Weighted Anderson clusters for the spin-(½, 1) Heisenberg chain with three-site exchange

Each cell n ∈ ℤ has spins aₙ and bₙ of lengths ½ and 1 (ħ = 1), and

H = Σₙ [aₙ·bₙ + bₙ·aₙ₊₁ + 0.5 {aₙ·bₙ, bₙ·aₙ₊₁}],

where braces are an anticommutator. Bound the ground-state energy per cell, e, by sharing each coupling among its copies in a finite cluster, equally and then optimally.

Gaps come from the printed, rounded bounds.

If the translates of K add up to H, then e is at least K's lowest level. All bounds are verified and rounded outwards. On the consecutive sites a₁, b₁, a₂, equal shares give

K = a₁·b₁ + b₁·a₂ + (1/2) {a₁·b₁, b₁·a₂}.

For total spin 1, with a₁ + b₁ of length ½ or 3/2, the matrix is [[−1, √2/4], [√2/4, −3/4]]. The sectors of K begin at −1 for total spin 0 (1 multiplet), −1.25 for 1 (2) and 1.25 for 2 (1). So e ≥ −1.25.

On the consecutive sites a₁, b₁, a₂, b₂, a₃ (written a₁…a₃), equal shares give

K = (1/2) (a₁·b₁ + a₂·b₂ + b₁·a₂ + b₂·a₃) + (1/4) ({a₁·b₁, b₁·a₂} + {a₂·b₂, b₂·a₃}).

The sectors of K begin at −1.168 for total spin ½ (6 multiplets), −1.1971 for 3/2 (7), −0.578 for 5/2 (4) and 1.25 for 7/2 (1). So e ≥ −1.198.

The lowest multiplet has ⟨a₁·b₁⟩ = −0.71 and ⟨a₂·b₂⟩ = −0.31; ⟨b₁·a₂⟩ = −0.31 and ⟨b₂·a₃⟩ = −0.71. To first order, moving part of a positive coupling to a copy with a higher mean raises the level. Optimizing and rounding gives

K = 0.4 a₁·b₁ + 0.6 a₂·b₂ + 0.6 b₁·a₂ + 0.4 b₂·a₃ + 0.25 {a₁·b₁, b₁·a₂} + 0.25 {a₂·b₂, b₂·a₃}.

The sectors of K begin at −1.129 for total spin ½, −1.1671 for 3/2, −0.815 for 5/2 and 1.25 for 7/2. So e ≥ −1.168. This cluster's −1.167 in the table below uses the shares before rounding.

Matrix-product states of bond dimension χ give e ≤ −1.066 (χ = 2), −1.092 (χ = 4), −1.096 (χ = 8) and −1.097 (χ = 16 to 48). For 10 of the 16 clusters tried, picked by their results, the table has the lower bound with equal shares, that level's total spin, and the bound with optimized shares. A gap is the distance to −1.097 as a fraction of |e| ≈ 1.097.

cluster | spins | states | equal shares | total spin | gap | optimized | gap | time
a₁b₁a₂ | 3 | 12 | −1.25 | 1 | 14% | −1.25 | 14% | 0.01 s
a₁…b₂ | 4 | 36 | −1.308 | 2 | 19% | −1.25 | 14% | 0.01 s
a₁…a₃ | 5 | 72 | −1.198 | 3/2 | 9.2% | −1.167 | 6.4% | 0.02 s
a₁…b₃ | 6 | 216 | −1.253 | ½ | 14% | −1.156 | 5.4% | 0.06 s
a₁…a₄ | 7 | 432 | −1.169 | 2 | 6.6% | −1.134 | 3.4% | 0.1 s
a₁…b₄ | 8 | 1296 | −1.212 | 1 | 10% | −1.128 | 2.8% | 0.4 s
a₁…a₅ | 9 | 2592 | −1.153 | 5/2 | 5.1% | −1.120 | 2.1% | 1 s
b₁…b₅ | 9 | 3888 | −1.241 | 2 | 13% | −1.124 | 2.5% | 0.8 s
a₁…b₅ | 10 | 7776 | −1.194 | ½ | 8.8% | −1.116 | 1.7% | 2 s
a₁…a₆ | 11 | 15552 | −1.142 | 3 | 4.1% | −1.113 | 1.5% | 10 s

So −1.113 ≤ e ≤ −1.097. The lower bound comes from the row a₁…a₆, whose shares are listed below. Optimized, a₁…a₄ already beats the −1.142 of eleven spins with equal shares. On a₁…a₅ optimizing gains 0.033. With the rest kept equal, reweighting aₙ·bₙ and bₙ·aₙ₊₁ alone recovers 65% of the unrounded gain; {aₙ·bₙ, bₙ·aₙ₊₁} alone, 0.9% (separate gains need not add up).

On a₁…a₆, the rounded shares below, listed from left to right, prove e ≥ −1.113. At the optimum, some state of the lowest level gives all copies of a term one mean. The means are uncertified.

term | copies' means at equal shares | new shares | common mean at the optimum | trial state
aₙ·bₙ | −0.83, −0.64, −0.53, −0.42, −0.28 | 0.05, 0.23, 0.35, 0.27, 0.1 | −0.555 | −0.564
bₙ·aₙ₊₁ | −0.28, −0.42, −0.53, −0.64, −0.83 | 0.1, 0.27, 0.35, 0.23, 0.05 | −0.555 | −0.564
{aₙ·bₙ, bₙ·aₙ₊₁} | −0.10, −0.14, −0.14, −0.14, −0.10 | 0.03, 0.13, 0.18, 0.13, 0.03 | −0.004 | 0.062

Periodic rings have the uncertified energies per cell −1.1184 for 4 cells (below [−1.113, −1.097]), −1.1065 for 5 (inside) and −1.1028 for 6 (inside).

With coupling J on {aₙ·bₙ, bₙ·aₙ₊₁}, the cluster a₁…a₃ has these rounded best shares. The upper bounds use χ ≤ 16.

J | equal-share bound | shares of aₙ·bₙ | bₙ·aₙ₊₁ | {aₙ·bₙ, bₙ·aₙ₊₁} | e ≥ | e ≤
0.25 | −1.367 | 0.25, 0.75 | 0.75, 0.25 | 0.125, 0.125 | −1.282 | −1.236
0.75 | −1.296 | 0.4, 0.6 | 0.6, 0.4 | 0.375, 0.375 | −1.230 | −1.150
1 | −1.412 | 0.4, 0.6 | 0.6, 0.4 | 0.5, 0.5 | −1.338 | −1.251
1.5 | −1.685 | 0.48, 0.52 | 0.52, 0.48 | 0.75, 0.75 | −1.641 | −1.507